Raising a lower bound with many small moment matrices: 6 electrons in 6 orbitals of ZnH(CH₂)⁻

ZnH(CH₂)⁻, linear at the metal. It lies in the yz plane. Bond lengths in Å: Zn–H2 1.58; Zn–C 1.82. We keep 6 electrons in 6 localized RHF/def2-SVP orbitals, and freeze the other 34. Filled in the mean field: 1 = dz²(Zn), 2 = σ(Zn–H2), 3 = πx(Zn–C). Empty: 4 = py(Zn), 5 = πx*(Zn–C), 6 = σ*(Zn–H2).

Let a_p and b_p remove an up and a down electron from orbital p, and E_pq = a_p†a_q + b_p†b_q. Then H = Σ h_pq E_pq + ½ Σ (pq|rs) (E_pq E_rs − δ_qr E_ps) is defined by these rounded integrals, with h_pq = h_qp and (pq|rs) = (qp|rs) = (rs|pq). Any others are set to zero. That can drop small repulsion integrals, apart from their mean field, which we add to h. With that and the rounding, this H is only a model of the active space. Energies are in millihartree.
h11 = −2856, h22 = −1811, h33 = −1351, h44 = −1390, h55 = −1329, h66 = −1191, h12 = −128, h16 = −129, h26 = 14, h35 = −67
(11|11) = 1074, (11|22) = 353, (11|33) = 286, (11|44) = 400, (11|55) = 386, (11|66) = 370, (22|22) = 522, (22|33) = 173, (22|44) = 282, (22|55) = 266, (22|66) = 473, (33|33) = 437, (33|44) = 249, (33|55) = 315, (33|66) = 199, (44|44) = 352, (44|55) = 301, (44|66) = 291, (55|55) = 346, (55|66) = 278, (66|66) = 468
(12|12) = 6, (13|13) = 2, (14|14) = 10, (15|15) = 10, (16|16) = 16, (23|23) = 2, (24|24) = 21, (25|25) = 18, (26|26) = 113, (34|34) = 4, (35|35) = 68, (36|36) = 4, (45|45) = 18, (46|46) = 26, (56|56) = 23
(11|12) = 44, (11|16) = 97, (11|26) = 40, (11|35) = 45, (22|12) = 20, (22|16) = 6, (22|26) = −118, (22|35) = 37, (33|12) = 2, (33|16) = 8, (33|26) = 17, (33|35) = −88, (44|12) = 4, (44|16) = 8, (44|26) = 22, (44|35) = 23, (55|12) = 4, (55|16) = 8, (55|26) = 21, (55|35) = −2, (66|12) = 15, (66|16) = 7, (66|26) = −117, (66|35) = 31
(12|16) = 7, (12|26) = −4, (13|15) = 4, (13|25) = −3, (13|56) = −4, (14|24) = −10, (14|46) = −11, (15|23) = −3, (15|25) = −9, (15|36) = −2, (15|56) = −11, (16|26) = 4, (23|25) = 5, (23|36) = 2, (23|56) = 5, (24|46) = 21, (25|36) = 4, (25|56) = 19, (26|35) = 3, (34|45) = 7, (36|56) = 5

E₀ is the lowest energy of this finite-basis H for 6 electrons with total spin 0. ⟨H⟩ is linear in the moments γ_pq = ⟨E_pq⟩ and Γ(pq|rs) = ⟨E_pq E_rs⟩ − δ_qr γ_ps, the spin-free one- and two-electron reduced density matrices (RDMs). As H is real, we can take the state to be real, with γ_pq = γ_qp and Γ(pq|rs) = Γ(rs|pq) = Γ(qp|sr). Minimizing ⟨H⟩ over all values of the moments that meet a chosen set of necessary conditions is a semidefinite program, and gives a lower bound (the variational 2-RDM method, or bootstrap).

Our operators are the excitations E_pq, the triplet excitations M_pq = √6 b_p†a_q, the singlet pairs S_pq = b_q a_p + b_p a_q, the triplet pairs T_pq = √6 a_q a_p, the hole pairs S† and T†, and c_p = √2 a_p and c†. The square roots only clear fractions. Averaging a state over all directions of its spin leaves γ and Γ unchanged, so we always do so, for trial states too. Then γ and Γ determine the averages of our operators' products. Normal ordering gives
⟨M_pq†M_rs⟩ = 3δ_pr γ_qs − Γ(qp|rs) − 2Γ(qs|rp)
⟨S_pq†S_rs⟩ = Γ(pr|qs) + Γ(ps|qr)
⟨T_pq†T_rs⟩ = Γ(pr|qs) − Γ(ps|qr)

The N-representability conditions that we impose are:
- Sum rules, two for the number of electrons and one for the total spin: Σ γ_pp = 6, Σ_r Γ(pq|rr) = 5γ_pq and Σ_r Γ(pr|rq) = −γ_pq.
- Box bounds: 0 ≤ γ_pp ≤ 2, 0 ≤ Γ(pp|qq) ≤ 4, and any other γ is within ±1 and Γ within ±2.
- ⟨A†A⟩ ≥ 0 for each single operator A above.
- The square O†O has ⟨O†O⟩ ≥ 0 for every real combination O of the operators in a chosen basis, so that their moment matrix ⟨A†B⟩ is positive semidefinite. It has a block for each type of operator, and the constant 1 counts as type E. Complete blocks give the P (S, T), Q (S†, T†) and G (E, M) conditions.

This H is small enough to diagonalize, so we do that first. To make a trial state, we take the main kets of the exact lowest state, and optimize and round their amplitudes. This trial state, which we don't normalize, gives an upper bound. In its kets, pq creates the singlet pair a_p†b_q† + a_q†b_p†, and pp creates a_p†b_p†.
ψ = 500|11 22 33⟩ − 53|11 22 55⟩ − 42|11 33 66⟩ + 14|11 22 35⟩ − 9|11 33 44⟩ − 6|11 33 55⟩ − 6|12 33 44⟩ + 5|11 55 66⟩ − 4|12 33 55⟩ + 3|11 23 56⟩ − 3|22 33 44⟩ − 3|22 33 55⟩ − 3|22 33 66⟩ − 2|11 35 66⟩
Its energy is U ≈ −6792.887, and its correlation energy, counted from its first ket, is 17.9. The orbitals hold 2.00, 1.98, 1.98, 0.00, 0.02 and 0.01 electrons, each rounded separately. By the gap we mean U minus the lower bound, and by a gain or loss a rise or fall of the lower bound. We also solve with complete blocks beforehand, and use that bound and E₀ to judge our progress and decide when to stop.

We start with these operators in the basis:
Complete blocks: S†, T†
The bound is then −7014.2.

Small matrices are cheaper than large ones, so instead of enlarging that basis we now choose small sets of operators of one type, and require each set's own moment matrix to be positive semidefinite. Sets may overlap. A step can start a new set, extend one, or merge two, and its cost is the number of new entries below the diagonal. At each step we look for moves that would rule out the current minimizer, and shortlist them by cheap estimates that use ψ. We try each candidate by solving again, and keep the one that gains most for its cost. Those that we show or work through are picked afterwards: the best of each sort of move, and a random sample of the others. Choices are made before rounding, and ties or very near ties are broken arbitrarily. Gains, losses and computed bounds follow from the rounded gaps, so a very small gain or loss shows as zero. Moments, matrix entries, weights and other diagnostics are each rounded from unrounded values, so they can disagree in the last digits, or show as zero when small. Numbers are computed in floating point unless they are called proved. Proved bounds are rounded outwards, and the windows between them come from the printed numbers, as do percentages. By the minimizer we mean the optimal moments, taken near their analytic centre if they aren't unique.

Steps 1 to 15, showing only what we keep:
step | gap | choice | cost | gain
1 | 221.3 | start {S26, S66} | 1 | 128.2
2 | 93.1 | start {S44, S55, S66} | 3 | 41.2
3 | 51.9 | start {E34, E54} | 1 | 10.4
4 | 41.5 | merge {S26, S66} and {S44, S55, S66} | 2 | 11.7
5 | 29.79 | start {S36, S56} | 1 | 5.82
6 | 23.97 | start {M22, M62} | 1 | 2.26
7 | 21.71 | start {S33, S35} | 1 | 1.56
8 | 20.15 | start {M34, M45} | 1 | 1.20
9 | 18.95 | start {E14, E46} | 1 | 1.27
10 | 17.68 | start {M15, M56} | 1 | 1.43
11 | 16.25 | start {S35, S66} | 1 | 1.11
12 | 15.14 | add S22 to {S26, S44, S55, S66} | 4 | 4.80
13 | 10.34 | add S55 to {S33, S35} | 2 | 2.14
14 | 8.20 | start {M26, M44} | 1 | 0.77
15 | 7.43 | start {M16, M66} | 1 | 0.64

The dual solution is a certificate: it writes ⟨H⟩ as the bound plus nonnegative terms, such as weighted squares. A term's slack is its value in ψ, so the slacks add up to the gap and show where the bound, or ψ, falls short. In a tight certificate, an operator's square can therefore have a large weight only if the operator nearly annihilates ψ. A certificate's split into squares isn't unique, so squares that we quote in different places can come from different splits.

Step 16. The gap is 6.79. We try 26 candidates, and show 5.
Slack in each block or other part of the certificate, leaving out any that rounds to zero: single operators 0.5, E 0.2, M 0.4, S 1.1, S† 3.2, T† 1.4.
The minimizer has Γ(26|44) = −0.058 (0.00 in ψ; coefficient 44 in ⟨H⟩, counting every term with this moment), Γ(44|66) = 0.032 (0.000 in ψ), γ44 = 0.019, Γ(22|44) = 0.01, Γ(24|42) = −0.01, Γ(24|46) = 0.012 and Γ(46|64) = −0.01. For O = M64 − 0.8 M24,
⟨O†O⟩ = [3γ44 − 2Γ(44|66) − Γ(46|64)] + 0.64[3γ44 − 2Γ(22|44) − Γ(24|42)] + 1.6[Γ(24|46) + 2Γ(26|44)] = 0.003 + 0.030 − 0.166 = −0.133, against 0.006 in ψ.
candidate | a violated O | ⟨O†O⟩ | in ψ | cost | gain
add M11 to {M22, M62} | M22 + 0.7 M11 | −0.021 | 0.0005 | 2 | 0.66
start {M11, M22} | M22 + 0.7 M11 | −0.021 | 0.0005 | 1 | 0.66
start {M24, M64} | M64 − 0.8 M24 | −0.13 | 0.006 | 1 | 0.03
start {S35, S44} | S35 + 0.9 S44 | −0.039 | 0.0059 | 1 | 0.16
start {T14, T46} | T14 − T46 | −0.11 | 0.003 | 1 | 0.01
We start {M11, M22}.

Step 17. The gap is 6.13. We try 26 candidates, and show 6.
Terms with most slack, taking at most one from each block: the square of S12† − 0.76 S22† − 0.69 S11† − 0.41 S33† + … with weight 65 has 1.1; the square of T13† − 0.79 T23† + 0.75 T36† − 0.26 T25† + … with weight 9.2 has 0.9.
The minimizer has Γ(23|36) = 0.037 (0.00 in ψ; coefficient 4 in ⟨H⟩), γ33 = 1.962 (1.976 in ψ), γ66 = 0.019, Γ(22|66) = 0.000, Γ(26|33) = −0.021, Γ(26|62) = 0.000 and Γ(33|33) = 1.958. For O = M33 + 0.7 M26,
⟨O†O⟩ = [3γ33 − 3Γ(33|33)] + 0.49[3γ66 − 2Γ(22|66) − Γ(26|62)] − 1.4[2Γ(23|36) + Γ(26|33)] = 0.012 + 0.028 − 0.074 = −0.034, against 0.024 in ψ.
candidate | a violated O | ⟨O†O⟩ | in ψ | cost | gain
add M33 to {M26, M44} | M33 + 0.7 M26 | −0.034 | 0.024 | 2 | 0.42
start {E15, E63} | E15 − 0.1 E63 | −0.012 | 0.020 | 1 | 0.19
start {E32, E36} | E32 − E36 | −0.041 | 0.023 | 1 | 0.44
start {M14, M64} | M64 + 0.9 M14 | −0.078 | 0.0047 | 1 | 0.02
start {M26, M53, M62} | M26 − 0.1 M53 − 0.1 M62 | −0.047 | 0.054 | 3 | 0.86
start {S24, S46} | S24 + 0.8 S46 | −0.067 | 0.0004 | 1 | 0.04
We start {E32, E36}.

Step 18. The gap is 5.69. We try 26 candidates, and show 5.
The minimizer has Γ(25|36) = −0.40 (−0.01 in ψ; coefficient 8 in ⟨H⟩), Γ(22|33) = 3.93, Γ(23|32) = −1.96, Γ(26|35) = 0.19, Γ(55|66) = 0.019 and Γ(56|65) = −0.019. For O = S56 + 0.1 S23,
⟨O†O⟩ = [Γ(55|66) + Γ(56|65)] + 0.01[Γ(22|33) + Γ(23|32)] + 0.2[Γ(25|36) + Γ(26|35)] = 0.000 + 0.020 − 0.042 = −0.022, against 0.015 in ψ.
candidate | a violated O | ⟨O†O⟩ | in ψ | cost | gain
merge {S35, S66} and {S22, S26, S44, S55, S66} | S35 + S44 + 0.5 S55 + 0.1 S26 + 0.03 S22 | −0.078 | 0.0057 | 4 | 0.47
add E52 to {E32, E36} | E36 + 0.2 E52 | −0.065 | 0.074 | 2 | 0.43
start {M14, M64} | M64 + 0.9 M14 | −0.071 | 0.0047 | 1 | 0.02
start {M35, M53, M62} | M35 − 0.1 M53 − 0.1 M62 | −0.070 | 0.053 | 3 | 1.20
start {S23, S56} | S56 + 0.1 S23 | −0.022 | 0.015 | 1 | 0.37
We start {M35, M53, M62}.

Step 19. The gap is 4.49. We try 22 candidates, and show 7.
Slack by part: box bounds 0.01, single operators 0.19, E 0.49, M 0.50, S 0.54, S† 1.82, T† 0.94.
Terms with most slack: the square of S12† − 0.7 S11† − 0.64 S22† − 0.41 S33† + … with weight 79 has 0.7; the square of T13† − 0.59 T15† − 0.46 T25† + 0.19 T36† + … with weight 14 has 0.42.
The minimizer has Γ(35|44) = 0.024 (0.000 in ψ; coefficient 46 in ⟨H⟩) and Γ(34|54) = −0.015 (0.000 in ψ; coefficient 14 in ⟨H⟩). For A = M54, B = M34 and C = M45,
⟨A†A⟩ = 3γ44 − 2Γ(44|55) − Γ(45|54) = 0
⟨A†B⟩ = −Γ(34|45) − 2Γ(35|44) = −0.039, ⟨B†B⟩ = 3γ44 − 2Γ(33|44) − Γ(34|43) = 0.03
⟨A†C⟩ = −3Γ(45|45) = 0.03, ⟨B†C⟩ = −3Γ(34|54) = 0.04, ⟨C†C⟩ = 3γ55 − 2Γ(44|55) − Γ(45|54) = 0.07
So O = A + 0.8B − 0.6C has ⟨O†O⟩ = −0.092, against 0.033 in ψ.
candidate | a violated O | ⟨O†O⟩ | in ψ | cost | gain
merge {S35, S66} and {S22, S26, S44, S55, S66} | S35 + S44 + 0.5 S55 + 0.1 S26 + 0.03 S22 | −0.071 | 0.0057 | 4 | 0.37
add M54 to {M34, M45} | M54 + 0.8 M34 − 0.6 M45 | −0.092 | 0.033 | 2 | 0.26
start {E26, E44} | E26 + E44 | −0.18 | 0.017 | 1 | 0.03
start {E35, E44, E53} | E35 − 0.9 E44 + 0.1 E53 | −0.027 | 0.0054 | 3 | 0.16
start {S35, S44, S55} | S35 + 0.9 S44 + 0.4 S55 | −0.058 | 0.0050 | 3 | 0.24
start {T25, T56} | T56 + 0.9 T25 | −0.23 | 0.058 | 1 | 0.03
start {T34, T45} | T34 + 0.8 T45 | −0.041 | 0.0038 | 1 | 0.22
We start {T34, T45}.

Step 20. The gap is 4.27. We try 26 candidates, and show 7.
candidate | a violated O | ⟨O†O⟩ | in ψ | cost | gain
merge {S35, S66} and {S22, S26, S44, S55, S66} | S35 + S44 + 0.4 S55 + 0.05 S26 + 0.03 S22 | −0.057 | 0.0039 | 4 | 0.32
add E13 to {E32, E36} | E13 + 0.7 E32 − 0.6 E36 | −0.0082 | 0.010 | 2 | 0.21
add M44 to {M16, M66} | M16 + M44 | −0.079 | 0.0002 | 2 | 0.01
add S35 to {S22, S26, S44, S55, S66} | S35 + S44 | −0.040 | 0.0063 | 5 | 0.32
start {M13, M32} | M13 − 0.4 M32 | −0.0083 | 0.0092 | 1 | 0.06
start {S14, S24} | S24 − 0.7 S14 | −0.0076 | 0.00001 | 1 | 0.09
start {S35, S44} | S35 + S44 | −0.040 | 0.0063 | 1 | 0.14
We start {S35, S44}.

Step 21. The gap is 4.13. We try 26 candidates, and show 7.
candidate | a violated O | ⟨O†O⟩ | in ψ | cost | gain
merge {S35, S66} and {S22, S26, S44, S55, S66} | S35 + S44 + 0.5 S55 + 0.2 S26 + 0.03 S22 | −0.022 | 0.0057 | 4 | 0.18
add E13 to {E32, E36} | E13 + 0.7 E32 − 0.6 E36 | −0.0077 | 0.010 | 2 | 0.20
add E56 to {E32, E36} | E56 + 0.7 E36 | −0.012 | 0.014 | 2 | 0.10
start {E36, E56} | E56 + 0.7 E36 | −0.012 | 0.014 | 1 | 0.08
start {M12, M21} | M12 + 0.3 M21 | −0.0051 | 0.0023 | 1 | 0.10
start {M35, M66} | M66 − 0.3 M35 | −0.0067 | 0.0064 | 1 | 0.08
start {S24, S46} | S24 + S46 | −0.082 | 0.0004 | 1 | 0.03
We start {M12, M21}.

Step 22. The gap is 4.03. We try 25 candidates, and show 5.
candidate | a violated O | ⟨O†O⟩ | in ψ | cost | gain
merge {S35, S66} and {S22, S26, S44, S55, S66} | S35 + S44 + 0.5 S55 + 0.2 S26 + 0.03 S22 | −0.023 | 0.0057 | 4 | 0.19
add E13 to {E32, E36} | E13 + 0.7 E32 − 0.6 E36 | −0.0075 | 0.010 | 2 | 0.20
start {E15, E63} | E15 − 0.1 E63 | −0.010 | 0.020 | 1 | 0.14
start {M24, M64} | M64 − 0.9 M24 | −0.20 | 0.006 | 1 | 0.03
start {S24, S46} | S24 + S46 | −0.092 | 0.0004 | 1 | 0.04
We start {E15, E63}.

Step 23. The gap is 3.89. We try 24 candidates, and show 8.
The minimizer has Γ(36|65) = −0.017 (−0.001 in ψ; coefficient 10 in ⟨H⟩) and Γ(66|66) = 0.0173 (0.0141 in ψ). For A = M66 and B = M35,
⟨A†A⟩ = 3γ66 − 3Γ(66|66) = 0.0001
⟨A†B⟩ = −Γ(35|66) − 2Γ(36|65) = 0.023, ⟨B†B⟩ = 3γ55 − 2Γ(33|55) − Γ(35|53) = 0.09
So O = A − 0.2B has ⟨O†O⟩ = −0.0055, against 0.0031 in ψ.
candidate | a violated O | ⟨O†O⟩ | in ψ | cost | gain
merge {S35, S66} and {S22, S26, S44, S55, S66} | S35 + S44 + 0.6 S55 + 0.2 S26 + 0.03 S22 | −0.028 | 0.0084 | 4 | 0.20
add E13 to {E32, E36} | E13 + 0.7 E32 − 0.6 E36 | −0.0079 | 0.010 | 2 | 0.18
add S23 to {S36, S56} | S56 + 0.1 S23 | −0.0072 | 0.015 | 2 | 0.09
start {M16, M33} | M16 − 0.9 M33 | −0.029 | 0.0044 | 1 | 0.14
start {M34, M54} | M54 + 0.7 M34 | −0.027 | 0.0038 | 1 | 0.06
start {M35, M66} | M66 − 0.2 M35 | −0.0055 | 0.0031 | 1 | 0.08
start {S24, S46} | S24 + S46 | −0.11 | <0.001 | 1 | 0.06
start {S34, S45} | S34 − 0.7 S45 | −0.016 | 0.0013 | 1 | 0.08
We start {M16, M33}.

Step 24. The gap is 3.75. We try 25 candidates, and show 8.
The minimizer has Γ(26|44) = −0.09 (0.00 in ψ; coefficient 44 in ⟨H⟩), Γ(24|46) = 0.034 (0.000 in ψ; coefficient 42 in ⟨H⟩), Γ(22|44) = 0, Γ(24|42) = 0, Γ(44|66) = 0.01 and Γ(46|64) = −0.01. For O = T24 − 0.9 T46,
⟨O†O⟩ = [Γ(22|44) − Γ(24|42)] + 0.81[Γ(44|66) − Γ(46|64)] − 1.8[Γ(24|46) − Γ(26|44)] = 0.00 + 0.02 − 0.22 = −0.20, against 0.001 in ψ.
candidate | a violated O | ⟨O†O⟩ | in ψ | cost | gain
merge {S35, S66} and {S22, S26, S44, S55, S66} | S35 + S44 + 0.6 S55 + 0.2 S26 + 0.03 S22 | −0.027 | 0.0084 | 4 | 0.19
add E13 to {E32, E36} | E13 + 0.7 E32 − 0.6 E36 | −0.0076 | 0.010 | 2 | 0.17
add M54 to {M34, M45} | M54 + 0.7 M34 | −0.026 | 0.0038 | 2 | 0.11
add S35 to {S22, S26, S44, S55, S66} | S66 + 0.8 S35 + 0.1 S22 | −0.017 | 0.0035 | 5 | 0.19
start {E36, E56} | E56 + 0.7 E36 | −0.011 | 0.014 | 1 | 0.08
start {M35, M66} | M66 − 0.3 M35 | −0.0068 | 0.0064 | 1 | 0.08
start {S24, S46} | S24 + S46 | −0.10 | <0.001 | 1 | 0.05
start {T24, T46} | T24 − 0.9 T46 | −0.20 | 0.001 | 1 | 0.03
We add E13 to {E32, E36}.

Steps 25 and 26, showing only what we keep:
step | gap | choice | cost | gain
25 | 3.58 | start {S34, S45} | 1 | 0.08
26 | 3.50 | start {S23, S56} | 1 | 0.04

We stop here to keep the program small. We end with 21 sets and 36 entries, for which the bound is −6796.35 and the gap is 3.46:
set | loss if removed
E34, E54 | 0.01
E14, E46 | 2.02
E15, E63 | 0.23
E13, E32, E36 | 0.50
M22, M62 | 0.00
M34, M45 | 0.00
M15, M56 | 1.74
M26, M44 | 0.51
M16, M66 | 1.04
M11, M22 | 0.34
M35, M53, M62 | 0.84
M12, M21 | 0.18
M16, M33 | 0.13
S36, S56 | 0.00
S35, S66 | 0.50
S22, S26, S44, S55, S66 | 167.4
S33, S35, S55 | 2.02
S35, S44 | 0.12
S34, S45 | 0.09
S23, S56 | 0.04
T34, T45 | 0.03
Merging all the sets of each type would take 223 entries and leave a gap of 2.238.

Completing every block, which gives all of P, Q and G, would leave a gap of 0.934. Adding the T1 and T2 conditions as well, ⟨O†O + OO†⟩ ≥ 0 for every cubic O, would leave 0.110.

The sum-of-squares certificate for the conditions that we chose, rounded to rational numbers and verified in exact arithmetic, proves E₀ ≥ −6796.35. These are some of its main squares:
weight | operator | slack
214 | S22† − 0.34 S26† + 0.09 S66† + 0.09 S11† + … | 0.18
146 | S26 − 0.49 S66 + 0.08 S44 + 0.07 S55 + … | 0.06
94 | S33† − 0.61 S35† + 0.1 S16† + 0.09 S55† + … | 0.08
88 | S35 − 0.16 S55 − 0.05 S33 | 0.09
50 | S66 + 0.24 S44 + 0.21 S55 + 0.1 S22 | 0.14
37 | M35 − 0.12 M53 − 0.03 M62 | 0.12
To see why S22† and S66† go together, note that S22†|11 33 66⟩ = S66†|11 22 33⟩. These kets have amplitudes −42 and 500 in ψ, so they cancel in S22† + 0.084 S66†. Its square averages to 0.0019 in ψ, against 0.030 for S22† alone.
Since S26 takes an electron from the nearly empty σ*(Zn–H2), it nearly annihilates ψ, and its square averages to only 0.0001 there.
Note that S33†|11 22 55⟩ = S55†|11 22 33⟩. These kets have amplitudes −53 and 500 in ψ, so they cancel in S33† + 0.11 S55†. Its square averages to 0.00010 in ψ, against 0.044 for S33† alone.

With the trial state, we have proved −6796.35 ≤ E₀ ≤ −6792.88, a window of 3.47, or 19% of ψ's correlation energy. Our earlier diagonalization gave E₀ ≈ −6792.99, so the lower bound is off by 3.36 and the upper by 0.11.